The order of the low levels of two electrons on charges 1, 1 and 1/2 (line, R = 1.5 bohr)

Two electrons move in the continuum around fixed point charges: X(1), X(2) and X(3) lie on a line in that order, with spacing R, where R = 1.5. In atomic units Ĥ = h₁ + h₂ + 1/r₁₂, with h = −∇²/2 − 1/r_X(1) − 1/r_X(2) − (1/2)/r_X(3). Energies omit the Coulomb energy among the centres, (1/2)/1.5 + 1/1.5 + (1/2)/3 ≈ 1.167. The point group is C∞v, of whose rotations about the z axis only multiples of 45° are used to sort the states. Levels are numbered 1¹Σ⁺, 2¹Σ⁺, … in each sector. How much of their order can be proved?

Bounds are rounded outwards (lower ones down, upper ones up). Gaps come from the printed numbers.

The states of h below −0.153 are counted by the eigenvalues above 1 of its Birman–Schwinger kernel. Expanding that in 1518 Sturmians, with a bound on the rest, shows that eigenvalue number 31 is at most 0.947, so there are only 30: 10×σ + 6×π + 3×δ + φ. Gaussian orbitals |i⟩ approximate those, and 5×σ + 3×π + δ more allow for correlation. Bounds on their residuals prove h ≥ Σ eᵢ|i⟩⟨i| − 0.153(1 − P), where P projects on all 43. These are the main ones used below, with their radius about the centre of charge, their mean inverse distance from each kind of centre (which shows where they sit) and their e:

orbital | √⟨r²⟩ | ⟨1/r_X(1)⟩ | ⟨1/r_X(2)⟩ | ⟨1/r_X(3)⟩ | e
1σ | 1.37 | 0.89 | 1.09 | 0.54 | −1.4961
2σ | 2.10 | 0.77 | 0.66 | 0.64 | −0.9102
1π | 2.77 | 0.43 | 0.47 | 0.37 | −0.6236
3σ | 3.59 | 0.36 | 0.47 | 0.38 | −0.5498
5σ | 5.1 | 0.29 | 0.27 | 0.26 | −0.3614

Without repulsion a configuration has its bare energy, the sum of its e. A state with an electron outside P is only known to lie above −1.4961 − 0.153 = −1.6491, a ceiling on every bound from these orbitals. Bazley's projection restores part of the repulsion: by Cauchy–Schwarz, 1/r₁₂ is at least the operator that is (Q r₁₂ Q)⁻¹ on a set Q of configurations and 0 elsewhere, so that replacement lowers every level. Here Q holds all 1849 products, and the true Ĥ in the same space gives upper bounds (20 s). Each gap is relative to the level's distance below the one-electron ion at −1.496.

level | leading configuration (uncertified) | its bare energy | lower | upper | gap
1¹Σ⁺ | (1σ)² 92% | −1.4961 − 1.4961 = −2.9922 | −2.352 | −2.328 | 2.9%
1³Σ⁺ | 1σ 2σ 96% | −1.4961 − 0.9102 = −2.4063 | −2.000 | −1.994 | 1.2%
2¹Σ⁺ | 1σ 2σ 76% | −1.4961 − 0.9102 = −2.4063 | −1.857 | −1.838 | 5.6%
1³Π | 1σ 1π 87% | −1.4961 − 0.6236 = −2.1197 | −1.772 | −1.767 | 1.8%
2³Σ⁺ | 1σ 3σ 86% | −1.4961 − 0.5498 = −2.0459 | −1.759 | −1.756 | 1.2%
1¹Π | 1σ 1π 72% | −1.4961 − 0.6236 = −2.1197 | −1.739 | −1.733 | 2.5%
3¹Σ⁺ | 1σ 3σ 61% | −1.4961 − 0.5498 = −2.0459 | −1.724 | −1.716 | 3.6%
3³Σ⁺ | 1σ 5σ 44% | −1.4961 − 0.3614 = −1.8575 | −1.659 | −1.655 | 2.5%

The same calculation puts every other level at −1.650 or above, so exactly 3·1 + 1·2 + 3·3 + 1·6 = 20 states lie lower, counting each level's spin and spatial degeneracy. The proved order is 1¹Σ⁺ < 1³Σ⁺ < 2¹Σ⁺ < 1³Π < 2³Σ⁺ < 1¹Π < 3¹Σ⁺ < 3³Σ⁺. Repulsion puts 2³Σ⁺ below 1¹Π, although 1σ 3σ starts 0.0738 above 1σ 1π.

Separate Temple–Lehmann bounds with correlated Gaussians narrow 1¹Σ⁺ to [−2.33104052, −2.33103262], 1³Σ⁺ to [−1.9953007, −1.9952695] and 1³Π to [−1.768772, −1.768602].

Where one configuration makes up at least half of both a triplet and a singlet of the same symmetry, the best of these enclosures test Hund's rule. The means are those of the pure configuration in each spin:

configuration | levels | ⟨r₁₂⟩ | ⟨1/r₁₂⟩ | singlet − triplet | lower level
1σ 2σ | 1³Σ⁺, 2¹Σ⁺ | 2.65, 1.93 | 0.439, 0.702 | [0.1382695, 0.1573007] | triplet
1σ 1π | 1³Π, 1¹Π | 3.00, 2.68 | 0.392, 0.487 | [0.029602, 0.035772] | triplet
1σ 3σ | 2³Σ⁺, 3¹Σ⁺ | 3.61, 3.51 | 0.325, 0.418 | [0.032, 0.043] | triplet